Quantum bond vibrations in a C₁₀H₁₀ skeleton with one eight-membered ring

In a Su–Schrieffer–Heeger model without Coulomb terms, 10 π electrons in all, each of spin ½, move on 10 carbon atoms, bonded along 1–2–3–4–5–6–7–8–9–10–3. The one-electron matrix h has −t on each of the 10 bonds, and each t is the coordinate of its own untruncated oscillator, with the potential (t − 1)²/κ and the quantum ω. In units of an unstrained bond's hopping, κ = 0.4 and ω = 0.1. Enclose the ground energy E, counted from the free oscillators' zero-point energy.

Bounds are rounded outwards (lower ones down, upper ones up), and both terms of a bond's energy are rounded so as to lower it. The tables' gaps come from the printed numbers.

At t = 1, det(x + h) = x²(x² − 2)(x⁶ − 8x⁴ + 18x² − 10). The occupied Hückel levels are −2.117, −1.640, −1.414, −0.911, 0, which give −12.164. A Lewis structure that doubles 1–2, 3–10, 4–5, 6–7, 8–9, at t = 1.4, gives E ≤ −5·2.4 = −12.

At any geometry the electrons' energy is at least −tr|X|, with X = h − μ, and tr|X| ≤ tr(A + XA⁻¹X)/2 for every matrix A > 0. That is quadratic in the t's, so H lies above a set of softened harmonic oscillators. For μ = 0 and a diagonal A, each atom adds −A/2. A bond gains −ct², with c the mean of 1/A on its two atoms, and its ground energy is −c/(1 − κc) + (ω/2)(√(1 − κc) − 1).
A = 1.8, as in McClelland's bound, gives E ≥ −10·0.9 − 10(0.7143 + 0.006) = −16.203. Better, take A = 1.4 on the one atom with one bond, 1.8 on the eight atoms with two bonds and 2.2 on the one atom with three bonds:
one bond of type 1–2: c = 40/63, 1 − κc = 47/63, energy −0.8511 − 0.0069
six bonds of type 2–2: c = 5/9, 1 − κc = 7/9, energy −0.7143 − 0.006
three bonds of type 2–3: c = 50/99, 1 − κc = 79/99, energy −0.633 − 0.0054
So E ≥ −(1·1.4 + 8·1.8 + 1·2.2)/2 − 1·0.858 − 6·0.7203 − 3·0.6384 = −16.095.

From above, relaxing the bonds to t = 1 + κp, with p the bond order, moves the levels to −2.60, −2.03, −1.77, −1.21, −0.19, at an elastic cost of 1.747. From the unrounded levels, that determinant gives E ≤ −13.876, and mixing in states with one phonon and one electron–hole pair gives E ≤ −13.897 (10 ms). The unrounded levels' HOMO–LUMO gap goes from 0 to 0.385. The tables give upper minus lower bound relative to the upper bound's gain over Hückel, here 1.733. The choice A = |X|, with μ at the Fermi level, makes the inequality exact at one geometry. At the relaxed one its diagonal is 1.22, 1.70, 1.86, 1.49, 1.58, 1.54, 1.57, 1.55, 1.58, 1.53. The first two rows are worked above, and the last bound is a separate certificate with a full matrix A.
A | E ≥ | gap
a number | −16.203 | 133%
by number of bonds | −16.095 | 127%
|X| with every t ≈ 1.24 | no bound: A is singular | undefined
|X| at the relaxed geometry | no bound: the oscillators are unstable | undefined
optimized (5 ms) | −14.086 | 11%

The optimized A leaves frequencies of 0.24, 0.40, 0.41, 0.64, 0.65, 0.68, 0.83, 0.83, 0.88, 0.90 times ω. Against the determinant it loses 0.210, 15% of that in the potential's minimum and 85% in zero-point energy, while the phonon admixture gains 0.021. Uncertified:
bonds | relaxed t | mean t in the lower bound
1–2 | 1.36 | 1.35
2–3 | 1.17 | 1.17
3–4 | 1.32 | 1.21
3–10 | 1.11 | 1.21
4–5 | 1.15 | 1.26
5–6 | 1.34 | 1.23
6–7 | 1.14 | 1.24
7–8 | 1.35 | 1.24
8–9 | 1.13 | 1.23
9–10 | 1.36 | 1.26

one change | range of relaxed t | E ≥, relaxed A | E ≥, optimized A | E ≤ | gap
ω = 0.03 | as above | unstable | −13.954 | −13.883 | 4.1%
ω = 0.3 | as above | unstable | −14.384 | −13.933 | 25%
ω = 0.5 | as above | unstable | −14.622 | −13.964 | 37%
ω = 1 | as above | unstable | −15.119 | −14.024 | 59%
κ = 0.1 | 1.03 to 1.09 | unstable | −12.710 | −12.591 | 28%
κ = 0.2 | 1.06 to 1.18 | unstable | −13.177 | −13.023 | 18%
κ = 0.3 | 1.09 to 1.27 | unstable | −13.633 | −13.458 | 14%
κ = 1.2 | 1.30 to 2.13 | unstable | −17.755 | −17.508 | 4.6%
κ = 1.5 | 1.35 to 2.43 | unstable | −19.159 | −18.898 | 3.9%